A pseudospin-9/2 Bose gas with collision energies 2, 2, 2, 0, 5: bounds for all particle numbers

N bosons share the 10 states of a pseudospin f = 9/2, such as the lowest Landau level of a sphere with 9 vortices. With n_F the number of pairs of total spin F = 1, 3, 5, 7, 9,
H = 2 n₁ + 2 n₃ + 2 n₅ + 5 n₉.
Bound the ground-state energy E_N for every N, and the energy per pair e = lim 2E_N/N².

Bounds are rounded outwards (lower ones down, upper ones up), and the certificate's constant down. Gaps and percentages come from the printed numbers, and pair fractions are rounded to sum to 1.

The energy per pair is linear in the fractions x_F of pairs with each F, and any condensate bounds it from above. In one Zeeman state the x_F are squared Clebsch–Gordan coefficients, and the energies are about 5 for |9/2⟩, 2.647 for |7/2⟩, 2.764 for |5/2⟩, 2.726 for |3/2⟩ and 2.705 for |1/2⟩. The lowest has x = (0, 0, 0, 8/17, 9/17). Among all superpositions of two Zeeman states, the following have the two lowest interior minima. The state √p |7/2⟩ + √(1 − p) |−3/2⟩ has (45/17) p² + (6626/2431) (1 − p)² + (5371/2431) p(1 − p), which is at most 1.896 at p = 0.512. The state √p |5/2⟩ + √(1 − p) |−5/2⟩ has (3054/1105) p² + (3054/1105) (1 − p)² + (6428/2805) p(1 − p), which is 71282/36465 ≤ 1.955 at p = 1/2. Varying all 10 amplitudes gives e ≤ 1.832, with x ≈ (0.005, 0.279, 0.065, 0.424, 0.227).

For k = 1, …, 9, the rank-k multipole's square, N + 2 Σ R_k(F) n_F with the 6j symbol R_k(F) = 10{9/2 9/2 F; 9/2 9/2 k}, isn't negative. So G_k = Σ R_k(F) x_F ≥ −1/(N − 1), which tends to 0. Minimizing over the x_F under such conditions bounds e from below. Start from e ≥ 0 at x₇ = 1, and each time impose the violated one that gains most. Only the closest runners-up are named, and bounds come from the unrounded minima.
1. G₃ = (−4550 x₁ + 555 x₃ + 2709 x₅ − 1568 x₇ + 1764 x₉)/6006 is −0.261 there. Imposing G₃ ≥ 0 gives e ≥ 0.733, at x₅ = 224/611 and x₇ = 387/611. In its place, G₂ (which was −0.48) would give 0.711.
2. G₂ = (58 x₁ + 23 x₃ − 19 x₅ − 32 x₇ + 36 x₉)/66 is −0.413 there. Imposing G₂ ≥ 0 gives e ≥ 1.298, at x₃ ≈ 0.561, x₅ ≈ 0.088 and x₇ ≈ 0.351. In its place, G₁ (which was −0.061) would give 0.925.
3. G₁ = (−95 x₁ − 75 x₃ − 39 x₅ + 13 x₇ + 81 x₉)/99 is −0.414 there. Imposing G₁ ≥ 0 gives e ≥ 1.800, at x₃ ≈ 0.294, x₅ ≈ 0.046, x₇ ≈ 0.436 and x₉ ≈ 0.224. In its place, G₄ (which was −0.14) would give 1.450.
4. G₇ = (5746 x₁ − 11424 x₃ + 19176 x₅ + 4603 x₇ + 81 x₉)/43758 is −0.010 there. Imposing G₇ ≥ 0 gives e ≥ 1.812, at x₁ ≈ 0.007, x₃ ≈ 0.278, x₅ ≈ 0.059, x₇ ≈ 0.431 and x₉ ≈ 0.225.
All 9 now hold. As Σ x_F = 1,
2 x₁ + 2 x₃ + 2 x₅ + 5 x₉ ≥ 1.8117 + 2.198 G₃ + 3.084 G₂ + 1.048 G₁ + 1.134 G₇,
so for every N, 1.8117 N(N − 1) − 7.464 N ≤ 2E_N ≤ 1.832 N(N − 1). This certificate is rounded. The unrounded one, which isn't printed, proves the stronger 1.812.

Unrounded, the best condensate has, for k ≤ 8, G₁ ≈ 0, G₂ ≈ 0.00056, G₃ ≈ 0.0071, G₄ ≈ 0.027, G₅ ≈ 0.29, G₆ ≈ 0.081, G₇ ≈ 0.0013, G₈ ≈ 0.16. With its energy rounded up to 1.832, the excess of 0.0203 over 1.8117 comes from the certificate's terms (multiplier times value in the unrounded state), led by 2.198·0.00713 for G₃ (77%), 3.084·0.000557 for G₂ (8%) and 1.134·0.00131 for G₇ (7%). The other 8% is rounding.

Any q of the bosons have at least the q-particle ground energy, so that energy per pair also bounds e. It can be taken for the plain H, or after subtracting the best multiples of the G_k.
q | levels | e ≥, plain | e ≥, with G_k | gap | time
2 | 5 | 0.000 | 1.812 | 3.0% | <1 ms
3 | 15 | 0.600 | 1.812 | 3.0% | 90 ms
4 | 43 | 0.857 | 1.812 | 3.0% | 0.2 s
6 | 227 | 1.170 | 1.812 | 3.0% | 0.3 s
8 | 910 | 1.312 | 1.812 | 3.0% | 1 s
Gaps are shares of 137/55 − 1.832, the gain over the mean pair energy. So 1.812 ≤ e ≤ 1.832, with the lower bound from the unrounded certificate. With the energy capped at that upper bound, the linear program proves that the optimal condensate has 0.002 ≤ x₁ ≤ 0.021 and a spin per boson, √(24.75 G₁), of at most 0.69.

At finite N, the bounds on E_N are:
N | ≥ (same certificate) | ≥ (linear program at this N) | ≤ (diagonalization) | ≤ (condensate)
5 | −0.6 | 4.5 | 9.8 | 18.4
6 | 4.7 | 9.1 | 17.6 | 27.5
8 | 20.8 | 25.0 | 36.8 | 51.3
9 | 31.6 | 36.1 | 50.7 | 66.0
12 | 74.7 | 79.8 | 101.0 | 121.0